Branching on symmetry in a 2-RDM bound: 8 electrons in 6 orbitals of [CH₂=CH···H···OCH₃]⁻ with H1 1.31 Å from C2 and 1.19 Å from O

The reacting complex [CH₂=CH···H···OCH₃]⁻, with H1 1.31 Å from C2 and 1.19 Å from O, in a straight line. Bond lengths in Å: C2–C3 1.32. We keep 8 electrons in 6 localized RHF/6-31G orbitals, and freeze the other 26. Filled in the mean field: 1 = σ(H1–O), 2 = p(O), 3 = σ(H1–C2), 4 = π(C2–C3). Empty: 5 = π*(C2–C3), 6 = σ*(C2–H1–O).

H = Σ h_pq E_pq + ½ Σ (pq|rs)(E_pq E_rs − δ_qr E_ps), where E_pq = a_p†a_q + b_p†b_q, and a and b annihilate up and down electrons. Our bounds are for this finite model, defined by these rounded integrals, with h_pq = h_qp, (pq|rs) = (qp|rs) = (rs|pq) and all others zero. Repulsion integrals under 2 were replaced by their mean field. All energies are in millihartree.
h11 = −3695, h22 = −3064, h33 = −2861, h44 = −2050, h55 = −1932, h66 = −2425, h13 = −179, h16 = −177, h24 = −13, h25 = 32, h36 = 169, h45 = −300
(11|11) = 842, (11|22) = 664, (11|33) = 352, (11|44) = 200, (11|55) = 220, (11|66) = 570, (22|22) = 732, (22|33) = 267, (22|44) = 171, (22|55) = 183, (22|66) = 427, (33|33) = 636, (33|44) = 362, (33|55) = 435, (33|66) = 547, (44|44) = 446, (44|55) = 455, (44|66) = 294, (55|55) = 506, (55|66) = 345, (66|66) = 658
(12|12) = 67, (13|13) = 14, (16|16) = 115, (26|26) = 13, (34|34) = 18, (35|35) = 36, (36|36) = 115, (45|45) = 132, (46|46) = 5, (56|56) = 12
(11|13) = 14, (11|16) = 129, (11|25) = −16, (11|36) = −108, (11|45) = 37, (22|13) = −5, (22|16) = 138, (22|24) = −3, (22|25) = −21, (22|36) = −71, (22|45) = 25, (33|13) = 12, (33|16) = −83, (33|24) = 4, (33|25) = 5, (33|36) = 48, (33|45) = 111, (44|13) = −8, (44|16) = −35, (44|25) = 7, (44|36) = 61, (44|45) = −23, (55|13) = −11, (55|16) = −44, (55|25) = 8, (55|36) = 86, (55|45) = 24, (66|13) = 37, (66|16) = −47, (66|24) = 3, (66|25) = −3, (66|36) = −71, (66|45) = 81
(12|15) = −2, (12|23) = −2, (12|26) = 23, (12|34) = 3, (12|35) = 4, (13|16) = −25, (13|36) = −31, (13|45) = −3, (14|34) = −2, (14|35) = −3, (14|56) = −2, (15|34) = −3, (15|35) = −4, (15|46) = −2, (15|56) = −3, (16|24) = −2, (16|25) = −8, (16|36) = 5, (16|45) = −15, (23|26) = −2, (23|34) = 2, (23|35) = 2, (24|45) = 3, (25|36) = 3, (34|35) = 24, (34|46) = 8, (34|56) = 12, (35|46) = 12, (35|56) = 18, (36|45) = 32, (46|56) = 8

We want a narrow window on the energy E of the lowest singlet. Does symmetry help more than further positivity conditions? The variational 2-RDM (two-electron reduced density matrix) lower bound, or bootstrap, is a semidefinite program. Its unknowns are the one- and two-body moments (expectation values), and it minimizes ⟨H⟩ under conditions that the true state meets. The moments that it finds, the minimizer, need not be those of any state. They can be taken real, and averaged over spin rotations and the changes of orbitals' signs that leave H unchanged. We start with the sum rules ⟨N⟩ = 8, ⟨E_pq N⟩ = 8⟨E_pq⟩ and ⟨S²⟩ = 0, and with ⟨O†O⟩ ≥ 0 for every O that removes two electrons (the P condition), adds two (Q) or moves one (G). Our plan from the start is to branch on a symmetry. In the first step we compare that with some cheap conditions, and then we set a target for the gap. At each later step we try further conditions, going on to larger ones, up to a limit, if none gains much. We shortlist them by their results, and from that list keep the cheapest that meets the target, or else the cheapest that gains at least half as much as the best.

For orbital 1, say, α1 = a1†a1, β1 = b1†b1, α1′ = 1 − α1, n1 = E11, m1 = 2 − n1, S1 is its spin, and z1, s1 and d1 project on zero, single and double occupation. A configuration lists the number of electrons in each orbital. The upper bound comes from a trial state, here the lowest singlet eigenvector, at −12859.055. Its main configurations, with their weights rounded down, are 222200 95.6%, 222020 3.3%, 220202 0.33%, 022202 0.20%, 221111 0.16%, 220220 0.10%. Numbers are computed in floating point unless they are called proved. Proved bounds are rounded outwards. Unproved energies and gains can be off by 1 in their last digit, as we round them so that they add up. Working uses the printed numbers, an expectation value given without working uses the unrounded moments, and a 0 may be a small number rounded.

Step 1. P, Q and G give −12861.078, which leaves a gap of 2.023. We show a few of the moments, rounded, in units of 10⁻⁴. We mostly pick ones that differ a lot from the trial state's, or that a test below depends on.
moment | meaning | trial state | minimizer
d6 | σ*(C2–H1–O) doubly occupied | 58 | 70
m1m3 | holes in σ(H1–O) times holes in σ(H1–C2) | 2 | 42
m3n5 | holes in σ(H1–C2) times electrons in π*(C2–C3) | 69 | 137
n5n6 | electrons in π*(C2–C3) times electrons in σ*(C2–H1–O) | 32 | 121
S4·S6 | spin correlation of π(C2–C3) and σ*(C2–H1–O) | 4 | 8
E61² | a pair from σ(H1–O) to σ*(C2–H1–O) | −924 | −1014
E63² | a pair from σ(H1–C2) to σ*(C2–H1–O) | −1187 | −1275
Against the trial state, the minimizer changes the terms of H that move no electrons by +2.83. Among the others, it saves most on moving a pair from σ(H1–O) to σ*(C2–H1–O) (−1.04), then a pair from σ(H1–C2) to σ*(C2–H1–O) (−1.02), then two electrons from σ(H1–C2) and π(C2–C3) to π*(C2–C3) and σ*(C2–H1–O) (−0.70).
With K = n5 + n6 electrons excited, ⟨K(K − 1)⟩/⟨K⟩ would be 1 for double excitations alone. It is 1.01 in the trial state and 1.21 in the minimizer, whose excitations come in larger bunches.

To find the numbered tests, we scan thousands of simple inequalities at the minimizer, and pick a few that it breaks, favouring short ones with a large estimated gain. For contrast, we sometimes add one that it meets.

(1) The spin of π(C2–C3) can couple to σ*(C2–H1–O) only while that holds one electron, and S4·S6 is −¾ in a singlet and ¼ in a triplet. So S4·S6 ≤ ¼ s6.
⟨¼ s6 − S4·S6⟩ = ¼(14) − 8 = −4.5, which is impossible. The trial state gives 1.5.

Erdahl's T1 condition is ⟨O†O + OO†⟩ ≥ 0 for any sum O of products of three annihilators. The three-body terms cancel. T2 is like T1, but for products of a creator followed by two annihilators. T2′ extends T2 by letting each of its two squares add its own single annihilators, on any of the same orbitals, to O. Braces limit O to some orbitals. Three sets in braces give the orbitals for each of O's three factors. We can ask that a few orbitals have a positive reduced density matrix, with only the electron numbers and spins that the other orbitals can complete. Its higher moments are new unknowns, shared with any other condition on those orbitals.
A condition's cost is its number of Lagrange multipliers: one for an equation or inequality, and r(r + 1)/2 for each spin block with r rows, which makes 2034 for P, Q and G. Its least eigenvalue is that of its matrix at the current minimizer, in the moments' units, with a row for each distinct product of operators. Its gain is the rise in the bound when we add it and solve again. A density matrix has a row for each allowed state. Higher moments are chosen to make the least eigenvalue as large as possible, even where kept conditions share them.
To search for good orbitals for a type of condition, we estimate the gains of many choices, solve with up to three of the most promising, and list the best. Other candidates may just take the orbitals of a numbered test. In all we solve with 12 conditions, and list 5.
condition | cost | least eigenvalue | gain
density matrix of {4,6} | 15 | −2.0 | 0.025
T2′ on {1,3} | 81 | −3.6 | 0.024
density matrix of {1,3,6} | 91 | −1.4 | 0.559
T2 on {3,4,6}†{6}{3,4} | 99 | −10 | 0.211
T1 on {3,5}{3,4,5}{3,5,6} | 115 | −10 | 0.245

Now consider symmetry. Every term of H changes the number of electrons in {1,3,6} by an even amount, so an eigenstate can be taken to have a definite parity there, which is that of the number of singly occupied orbitals.
{1,3,6} is even in the trial state, which requires four inequalities. The minimizer does worst on s1 + s3 − s6 ≥ 0, with ⟨s1 + s3 − s6⟩ = 9 + 13 − 14 = 8, which passes this test.

We can add the density matrix of such a set with both parities, or branch: solve once with only its even states and once with only its odd ones, and take the lower of the two bounds.
orbitals | both parities | even | odd | gain
{1,3,6} | −12860.519 | −12860.357 | −12532.417 | 0.721
As planned, we branch on {1,3,6}, which gains more than the best of the conditions above, though we put a low cap on their cost. The density matrix with both parities already gives 0.559 of that gain. Adding all of T1 instead would gain 1.511 at a cost of 2695. The odd branch is already above the trial state, so only the even one needs more work, and its gap is 1.302. We set a target of 0.15. From now on, a density matrix keeps only the states that can occur in that branch.

Step 2. The unit is now 10⁻⁵.
moment | meaning | trial state | minimizer
z4 | π(C2–C3) empty | 3368 | 3492
m4n6 | holes in π(C2–C3) times electrons in σ*(C2–H1–O) | 308 | 776
n5n6 | electrons in π*(C2–C3) times electrons in σ*(C2–H1–O) | 322 | 960
E63² | a pair from σ(H1–C2) to σ*(C2–H1–O) | −11865 | −12860
E43E65 | electrons from σ(H1–C2) to π(C2–C3) and from π*(C2–C3) to σ*(C2–H1–O) | −1827 | −2362

The negative eigenvalues of the whole T1 matrix, over spin orbitals, add up to −1575 in those units, with most weight on products of the orbitals 356 (18%), 345 (14%), 456 (13%) and 455 (10%). Those of T2 add up to −13623, led by 4†36 (6%), 6†45 (5%), 4†45 (5%) and 3†45 (5%).

(2) W = 3 S4·S5 − 5 S4·S6 vanishes unless π(C2–C3) has an unpaired electron. If only orbital 5 has one too, W ≥ −9/4, and if only 6 has, W ≥ −5/4. If both have, W is −½ in the quartet and −3 or 4 in the doublets. So W ≥ −3 s4.
⟨3 s4 + 3 S4·S5 − 5 S4·S6⟩ = 3(205) + 3(−131) − 5(76) = −158, which is impossible. The trial state gives 229. Mixing in 158/387 ≈ 41% of the trial state would repair it, so alone it can close at most that much of the gap.

(3) Let T = S2 + S4 + S5, the spin of p(O), π(C2–C3) and π*(C2–C3), and X = s5 − s2 − s4. If just 5 is singly occupied, X = 1 and a spin is left over, so T² ≥ ¾. Otherwise X ≤ 0. So T² ≥ ¾X.
⟨T² − ¾X⟩ = ⟨(3/2) s2 + (3/2) s4 + 2 S2·S4 + 2 S2·S5 + 2 S4·S5⟩ = (3/2)(67) + (3/2)(205) + 2(−6) + 2(−50) + 2(−131) = 34, so it holds. The trial state gives 155.

(4) This tests the amplitude for moving two electrons from σ(H1–C2) and π*(C2–C3) to π(C2–C3) and σ*(C2–H1–O) with the T2 operators u = b3†a3a6, v = b3†a4a5 and w = b4†a3a5, writing (u,v) for ⟨u†v + vu†⟩.
(u,u) = ⟨α3β3′α6 + α3′β3α6′⟩ = ⟨α3′ − α3′β3′ − α3′α6 + β3′α6⟩ = 589 − 517 − 518 + 465 = 19
(v,v) = ⟨β3′α4α5 + β3α4′α5′⟩ = ⟨α4′ − β3′α4′ + β3′α5 − α4′α5⟩ = 3595 − 199 + 295 − 3592 = 99
(w,w) = ⟨α3β4′α5 + α3′β4α5′⟩ = ⟨α3′ − α3′β4′ − α3′α5 + β4′α5⟩ = 589 − 199 − 251 + 3505 = 3644
(u,v) = ⟨a3†a6†a5a4⟩ = −14
(u,w) = ⟨−a6†b4†b3a5⟩ = 511
(v,w) = ⟨−a4†b4†b3a3⟩ = −481
For O = 5u − 2v − w, (O,O) = 25(19) + 4(99) + 3644 − 20(−14) − 10(511) + 4(−481) = −2239, which is impossible. The trial state gives 514. So alone it can close at most 2239/2753 ≈ 81% of the gap.

Doublet or quartet limits O to that spin.
We solve with 16 conditions, and list 10.
condition | cost | least eigenvalue | gain
(4) alone | 1 | – | 0.430
(2) alone | 1 | – | 0.016
(3) alone | 1 | – | 0.000
doublet T1 on {4,5}{4,5}{1,3,5,6} | 105 | −149 | 0.420
T2′ on {3,4}†{3}{4,6} | 115 | −24 | 0.056
T1 on {3,5}{3,4,5}{3,5,6} | 115 | −95 | 0.332
(2) for every choice of orbitals | 120 | – | 0.034
quartet T2 on {1,3,4,6}†{3,5,6}{4,5,6} | 300 | −129 | 0.709
T1 on {4,5}{3,4,5}{1,3,5,6} | 328 | −149 | 0.602
T2 on {3,4,5} | 423 | −86 | 0.165
We keep (4) alone, and the gap falls to 0.872.

Step 3. The unit is now 10⁻⁴.
moment | meaning | trial state | minimizer
z4 | π(C2–C3) empty | 337 | 345
m3n5 | holes in σ(H1–C2) times electrons in π*(C2–C3) | 69 | 139
n5n6 | electrons in π*(C2–C3) times electrons in σ*(C2–H1–O) | 32 | 105
E54n5 | an electron from π(C2–C3) to π*(C2–C3), times electrons in π*(C2–C3) | −77 | −67
E53E64 | electrons from σ(H1–C2) to π*(C2–C3) and from π(C2–C3) to σ*(C2–H1–O) | −157 | −247
⟨K(K − 1)⟩/⟨K⟩ is 1.17, against 1.01 in the trial state.

The negative eigenvalues of T1 add up to −128, led by 356 (17%), 355 (13%), 455 (11%) and 345 (10%). Those of T2 add up to −1152, led by 4†35 (5%), 4†36 (5%), 4†45 (4%) and 6†45 (4%).

(5) This tests the amplitude for moving an electron from π(C2–C3) to π*(C2–C3) with the T2 operators u = b4†a4a5, v = b3†a3a4, w = b5†a4a5 and x = b3†a4a6.
(u,u) = ⟨α4β4′α5 + α4′β4α5′⟩ = ⟨α4′ − α4′β4′ − α4′α5 + β4′α5⟩ = 6
(v,v) = ⟨α3β3′α4 + α3′β3α4′⟩ = ⟨β3′ − α3′β3′ + α3′α4′ − β3′α4′⟩ = 4
(w,w) = ⟨α4α5β5′ + α4′α5′β5⟩ = ⟨α5 − α4′α5 + α4′β5 − α5β5⟩ = 9
(x,x) = ⟨β3′α4α6 + β3α4′α6′⟩ = ⟨α4′ − β3′α4′ + β3′α6 − α4′α6⟩ = 361
(u,v) = ⟨a5†b3†b4a3⟩ = −7
(u,w) = ⟨b5†b4α4′ − b5†b4α5⟩ = −7
(u,x) = ⟨−a6†b4†b3a5⟩ = 47
(v,w) = ⟨a3†b5†b3a5⟩ = −4
(v,x) = ⟨−a6†a3β3′ + a6†a3α4′⟩ = −20
(w,x) = ⟨−a6†b5†b3a5⟩ = 6
For O = 8u + 4v + 4w − x, (O,O) = 64(6) + 16(4) + 16(9) + 361 + 64(−7) + 64(−7) − 16(47) + 32(−4) − 8(−20) − 8(6) = −711, which is impossible. The trial state gives 134. So alone it can close at most 711/845 ≈ 84% of the gap.

A triangle inequality says that the probabilities of an occupation pattern on three spin orbitals and of its opposite have a nonnegative sum.
We solve with 14 conditions, and list 9.
condition | cost | least eigenvalue | gain
(5) alone | 1 | – | 0.076
(5) with any coefficients | 10 | −7.2 | 0.080
T1 on {4,5}{4,5}{1,3,6} | 84 | −12 | 0.141
doublet T1 on {3,4,5,6} | 210 | −12 | 0.153
quartet T2 on {1,3,4,5}†{3,5,6}{4,5,6} | 300 | −11 | 0.331
quartet T2 on {1,3,4,6}†{3,5,6}{4,5,6} | 300 | −8.8 | 0.279
T2′ on {3,6}†{3,6}{4,5} | 336 | −12 | 0.166
T2 on {3,4,5} | 423 | −5.8 | 0.041
all triangle inequalities | 440 | 0.36 | 0.000
We keep quartet T2 on {1,3,4,5}†{3,5,6}{4,5,6}, and the gap falls to 0.541.

Step 4. The unit is now 10⁻⁵.
moment | meaning | trial state | minimizer
d6 | σ*(C2–H1–O) doubly occupied | 580 | 605
m2 | holes in p(O) | 20 | 144
n5n6 | electrons in π*(C2–C3) times electrons in σ*(C2–H1–O) | 322 | 727
S5·S6 | spin correlation of π*(C2–C3) and σ*(C2–H1–O) | −118 | −169
E53E64 | electrons from σ(H1–C2) to π*(C2–C3) and from π(C2–C3) to σ*(C2–H1–O) | −1569 | −2180
Against the trial state, the minimizer changes the terms of H that move no electrons by +1.17. Among the others, it saves most on moving two electrons from σ(H1–C2) and π(C2–C3) to π*(C2–C3) and σ*(C2–H1–O) (−0.41), then an electron from σ(H1–C2) to σ*(C2–H1–O) (−0.21), then a pair from π(C2–C3) to π*(C2–C3) (−0.17).

The negative eigenvalues of T1 add up to −494, led by 455 (21%), 266 (17%), 366 (12%) and 356 (8%). Those of T2 add up to −6143, led by 4†45 (4%), 3†26 (4%), 6†45 (4%) and 6†56 (3%).

(6) This tests the amplitude for moving an electron from π(C2–C3) to π*(C2–C3) with the T2 operators u = b6†a5a6, v = b1†a1a5, w = b3†a3a4 and x = b3†a3a5.
(u,u) = ⟨α5α6β6′ + α5′α6′β6⟩ = ⟨β6 + α5α6 − α5β6 − α6β6⟩ = 733 + 125 − 238 − 605 = 15
(v,v) = ⟨α1β1′α5 + α1′β1α5′⟩ = ⟨α1′ − α1′β1′ − α1′α5 + β1′α5⟩ = 264 − 225 − 47 + 51 = 43
(w,w) = ⟨α3β3′α4 + α3′β3α4′⟩ = ⟨β3′ − α3′β3′ + α3′α4′ − β3′α4′⟩ = 579 − 465 + 35 − 122 = 27
(x,x) = ⟨α3β3′α5 + α3′β3α5′⟩ = ⟨α3′ − α3′β3′ − α3′α5 + β3′α5⟩ = 579 − 465 − 213 + 232 = 133
(u,v) = ⟨a1†b6†b1a6⟩ = 24
(u,w) = 0
(u,x) = ⟨a3†b6†b3a6⟩ = 47
(v,w) = 0
(v,x) = ⟨−a1†b3†b1a3⟩ = −12
(w,x) = ⟨−a5†a4α3′ + a5†a4β3′⟩ = −16 + 48 = 32
For O = 2u − v + w − x, (O,O) = 4(15) + 43 + 27 + 133 − 4(24) + 4(0) − 4(47) − 2(0) + 2(−12) − 2(32) = −109, which is impossible. The trial state gives 20.2. So alone it can close at most 109/129.2 ≈ 84% of the gap.

We solve with 25 conditions, and list 10.
condition | cost | least eigenvalue | gain
(6) alone | 1 | – | 0.023
T2 on {1,2} | 39 | 37 | 0.000
density matrices of {2,4,5}, {2,4,6}, {3,4,6} and {4,5,6} | 289 | −25 | 0.150
quartet T2 on {4,5}†{1,2,3,6}{1,3,4,5} | 351 | −19 | 0.038
doublet T1 on {4,5}{1,3,4,5}{3,4,5,6} | 406 | −45 | 0.053
T2′ on {4,5,6}†{4,6}{5,6} | 423 | −74 | 0.015
T1 on {4,5}{1,3,4}{3,4,5,6} | 423 | −45 | 0.053
T1 on {3,4,5}{1,3,4,6}{1,4,5,6} | 796 | −51 | 0.091
quartet T2 on {3,4,5,6}†{1,4,5,6}{3,4,5,6} | 820 | −50 | 0.213
T1 on {1,3,4,5,6} | 875 | −54 | 0.100
We keep the density matrices of {2,4,5}, {2,4,6}, {3,4,6} and {4,5,6}, and the gap falls to 0.391.

Step 5. The unit is now 10⁻⁴.
moment | meaning | trial state | minimizer
m2 | holes in p(O) | 2 | 8
m3n5 | holes in σ(H1–C2) times electrons in π*(C2–C3) | 69 | 85
n5n6 | electrons in π*(C2–C3) times electrons in σ*(C2–H1–O) | 32 | 52
E63 | an electron from σ(H1–C2) to σ*(C2–H1–O) | −167 | −169
E63E54 | electrons from σ(H1–C2) to σ*(C2–H1–O) and from π(C2–C3) to π*(C2–C3) | −602 | −634

The negative eigenvalues of T1 add up to −35, led by 455 (15%), 356 (11%), 456 (10%) and 266 (8%). Those of T2 add up to −416, led by 6†56 (4%), 3†26 (4%), 3†35 (4%) and 3†15 (4%).

We solve with 12 conditions, and list 5.
condition | cost | least eigenvalue | gain
T2 on {1,3,4} | 423 | −0.97 | 0.003
T2′ on {1,3,6}†{3,6}{4,5} | 673 | −3.0 | 0.032
quartet T2 on {3,4,5,6}†{1,4,5,6}{3,4,5,6} | 820 | −3.6 | 0.129
doublet T1 on {4,5}{2,3,4,5}{1,3,4,5,6} | 820 | −2.7 | 0.039
T1 on {4,5}{2,3,4,5}{1,3,4,5,6} | 925 | −2.7 | 0.039
We keep quartet T2 on {3,4,5,6}†{1,4,5,6}{3,4,5,6}, and the gap falls to 0.262.

Step 6.
moment | meaning | trial state | minimizer
m2 | holes in p(O) | 2 | 8
m2m3 | holes in p(O) times holes in σ(H1–C2) | 0 | 9
m2n5 | holes in p(O) times electrons in π*(C2–C3) | 2 | 11
m2n6 | holes in p(O) times electrons in σ*(C2–H1–O) | 2 | 11
E62² | a pair from p(O) to σ*(C2–H1–O) | −94 | −177

The negative eigenvalues of T1 add up to −9, led by 266 (32%), 366 (20%), 166 (16%) and 356 (10%). Those of T2 add up to −189, led by 3†26 (8%), 3†15 (4%), 3†35 (4%) and 4†45 (3%).

We solve with 13 conditions, and list 8.
condition | cost | least eigenvalue | gain
quartet T2 on {1,2,3,4}†{1,3,5}{2,3,5} | 300 | −0.69 | 0.003
T2 on {1,2,3} | 423 | 0.51 | 0.000
T2′ on {1,3}†{2,5}{1,3,6} | 673 | −1.6 | 0.003
density matrices of {2,3,5,6} and {3,4,5,6} | 728 | −0.24 | 0.143
doublet T1 on {1,3,6}{1,4,5,6}{3,4,5,6} | 741 | −0.47 | 0.001
T1 on {1,3,6}{1,4,5,6}{3,4,5,6} | 796 | −0.47 | 0.001
quartet T2 on {1,2,3,4}†{1,3,4,5,6}{2,3,4,5,6} | 1830 | −1.4 | 0.032
all of T1 | 2695 | −1.6 | 0.051
We keep the density matrices of {2,3,5,6} and {3,4,5,6}, and the gap falls to 0.119.

That meets the target. Without branching, the same additions and the density matrix of {1,3,6} with both parities would leave 0.122. For comparison, the even branch would leave 0.361 with all of T1 at a cost of 2695, or 0.005 with all of T2′ at a cost of 30201.

For the conditions that we kept, the Lagrange multipliers write H as a constant plus terms with nonnegative expectation values (a sum-of-squares certificate, too long to print). Rounding them and the trial state, checking in exact arithmetic and rounding the result outwards proves that the odd branch is at least −12532.418, and that −12859.174 ≤ E ≤ −12859.054.
Evaluating the certificate in the trial state shows where the remaining gap is, rounded so as to add up: 0.004 in P, 0.019 in Q, 0.047 in G, 0.003 in the density matrix of {1,3,6}, 0.003 in the density matrices of {2,4,5}, {2,4,6}, {3,4,6} and {4,5,6}, 0.023 in quartet T2 on {3,4,5,6}†{1,4,5,6}{3,4,5,6} and 0.020 in the density matrices of {2,3,5,6} and {3,4,5,6}. The other conditions have under 0.001 each.